18 free fermions in a floor plan of twelve rectangles

· · A B C
· D E F ·
G H I J ·
K · L · ·

The lettered columns are 3, 2, 1, 2 and 1 wide, and the rows, from the top, 3, 1, 3 and 2 high. Spinless fermions fill the lowest 18 levels λₙ of the continuum −∇² in their union, which has hard walls. Bound each level and the total energy. How evenly do they spread?

Bounds are rounded outwards (lower ones down, upper ones up). Gaps and percentages come from the printed bounds.

With area 49, the Li–Yau bound on the sum is 2π×18²/49 ≥ 41.54. Cutting the region into rectangles, and freeing each side that isn't entirely wall, lowers every level. A rectangle's levels are π² times the sum of (half-waves/length)² along x and y:

piece | size | hard on | levels/π²
ABC | 4×3 | left, right, top | (1/4)² + (1/6)² = 13/144; (1/2)² + (1/6)² = 5/18; (1/4)² + (1/2)² = 5/16; (1/2)² + (1/2)² = 1/2; too high: (3/4)² + (1/6)² = 85/144
DH | 2×4 | bottom, top | 0 + (1/4)² = 1/16; 0 + (1/2)² = 1/4; (1/2)² + (1/4)² = 5/16; (1/2)² + (1/2)² = 1/2; too high: 0 + (3/4)² = 9/16
EFIJ | 3×4 | right | (1/6)² + 0 = 1/36; (1/6)² + (1/4)² = 13/144; (1/2)² + 0 = 1/4; (1/6)² + (1/2)² = 5/18; (1/2)² + (1/4)² = 5/16; (1/2)² + (1/2)² = 1/2; too high: (1/6)² + (3/4)² = 85/144
GK | 3×5 | left, bottom, top | (1/6)² + (1/5)² = 61/900; (1/6)² + (2/5)² = 169/900; (1/2)² + (1/5)² = 29/100; (1/6)² + (3/5)² = 349/900; (1/2)² + (2/5)² = 41/100; too high: (1/2)² + (3/5)² = 61/100
L | 1×2 | left, right, bottom | too high: 1 + (1/4)² = 17/16

Hard partitions raise every level:

piece | size | levels/π²
ABC | 4×3 | (1/4)² + (1/3)² = 25/144; (1/2)² + (1/3)² = 13/36; (1/4)² + (2/3)² = 73/144; (3/4)² + (1/3)² = 97/144; (1/2)² + (2/3)² = 25/36; too high: (3/4)² + (2/3)² = 145/144
DEFHIJ | 5×4 | (1/5)² + (1/4)² = 41/400; (2/5)² + (1/4)² = 89/400; (1/5)² + (1/2)² = 29/100; (2/5)² + (1/2)² = 41/100; (3/5)² + (1/4)² = 169/400; (1/5)² + (3/4)² = 241/400; (3/5)² + (1/2)² = 61/100; (4/5)² + (1/4)² = 281/400; too high: (2/5)² + (3/4)² = 289/400
GK | 3×5 | (1/3)² + (1/5)² = 34/225; (1/3)² + (2/5)² = 61/225; (1/3)² + (3/5)² = 106/225; (2/3)² + (1/5)² = 109/225; (2/3)² + (2/5)² = 136/225; too high: (1/3)² + (4/5)² = 169/225
L | 1×2 | too high: 1 + (1/2)² = 5/4

Crouzeix–Raviart levels μₙ on triangles of diameter at most h give 1/λₙ ≤ 1/μₙ + (0.1893h)² (Liu). This proves λ₂₁ ≥ 7.2, which lets the Lehmann–Goerisch method turn 20 piecewise polynomial Ritz functions into lower bounds. Level by level, there are four lower bounds and two upper ones:

n | ≥ cut | ≥ enclosing 9×9 box | ≥ Liu | ≥ Lehmann | ≤ Ritz | ≤ partitioned
1 | 0.274 | 0.243 | 0.749 | 0.75734 | 0.75736 | 1.012
2 | 0.616 | 0.609 | 1.098 | 1.10870 | 1.10872 | 1.492
3 | 0.668 | 0.609 | 1.338 | 1.34843 | 1.34844 | 1.714
4 | 0.891 | 0.974 | 1.840 | 1.85312 | 1.85313 | 2.196
5 | 0.891 | 1.218 | 2.320 | 2.35171 | 2.35173 | 2.676
6 | 1.853 | 1.218 | 2.488 | 2.50932 | 2.50933 | 2.863
7 | 2.467 | 1.584 | 3.037 | 3.07319 | 3.07321 | 3.565
8 | 2.467 | 1.584 | 3.271 | 3.31668 | 3.31671 | 4.047
9 | 2.741 | 2.071 | 3.483 | 3.53442 | 3.53445 | 4.170
10 | 2.741 | 2.071 | 3.898 | 3.96538 | 3.96543 | 4.650
11 | 2.862 | 2.193 | 4.253 | 4.32098 | 4.32104 | 4.782
12 | 3.084 | 2.436 | 4.411 | 4.47569 | 4.47572 | 5.004
13 | 3.084 | 2.436 | 4.918 | 5.01578 | 5.01594 | 5.947
14 | 3.084 | 3.046 | 5.221 | 5.31956 | 5.31973 | 5.966
15 | 3.827 | 3.046 | 5.263 | 5.38566 | 5.38591 | 6.021
16 | 4.046 | 3.168 | 5.891 | 6.01042 | 6.01101 | 6.649
17 | 4.934 | 3.168 | 6.256 | 6.39007 | 6.39097 | 6.854
18 | 4.934 | 3.533 | 6.291 | 6.42842 | 6.42941 | 6.934

Below, bracketing sums the cut and partitioned columns, and the finer Liu row and the last row sum theirs. The other rows are separate runs. Rows with a polynomial degree use Lehmann–Goerisch and Ritz, on meshes that are plain or graded towards the re-entrant corners. Liu's totals are compared with the last upper bound.

method | size | total ≥ | total ≤ | gap/upper | time
bracketing | 5 and 4 pieces | 45.4 | 76.6 | 41% | –
Liu, h = 1.0 | 418 edges | 53.76 | – | 20% | 40 ms
Liu, h = 0.25 | 7000 edges | 66.02 | – | 1.7% | 1.0 s
degree 2 | 123 functions | no bound, as Ritz value 20 is 7.980 | 72.16 | – | 10 ms
degree 3 | 295 functions | 63.6 | 67.8 | 6.2% | 40 ms
degree 3, graded | 943 functions | 65.7 | 67.5 | 2.7% | 0.1 s
degree 5, graded | 4541 functions | 67.1648 | 67.1683 | 0.0052% | 0.5 s

A uniform gas would have 0.367 particles per unit area. The trial determinant has these densities, uncertified and rounded one by one:

   ·    · 0.27 0.46 0.22
   · 0.25 0.48 0.43    ·
0.38 0.47 0.51 0.38    ·
0.31    · 0.01    ·    ·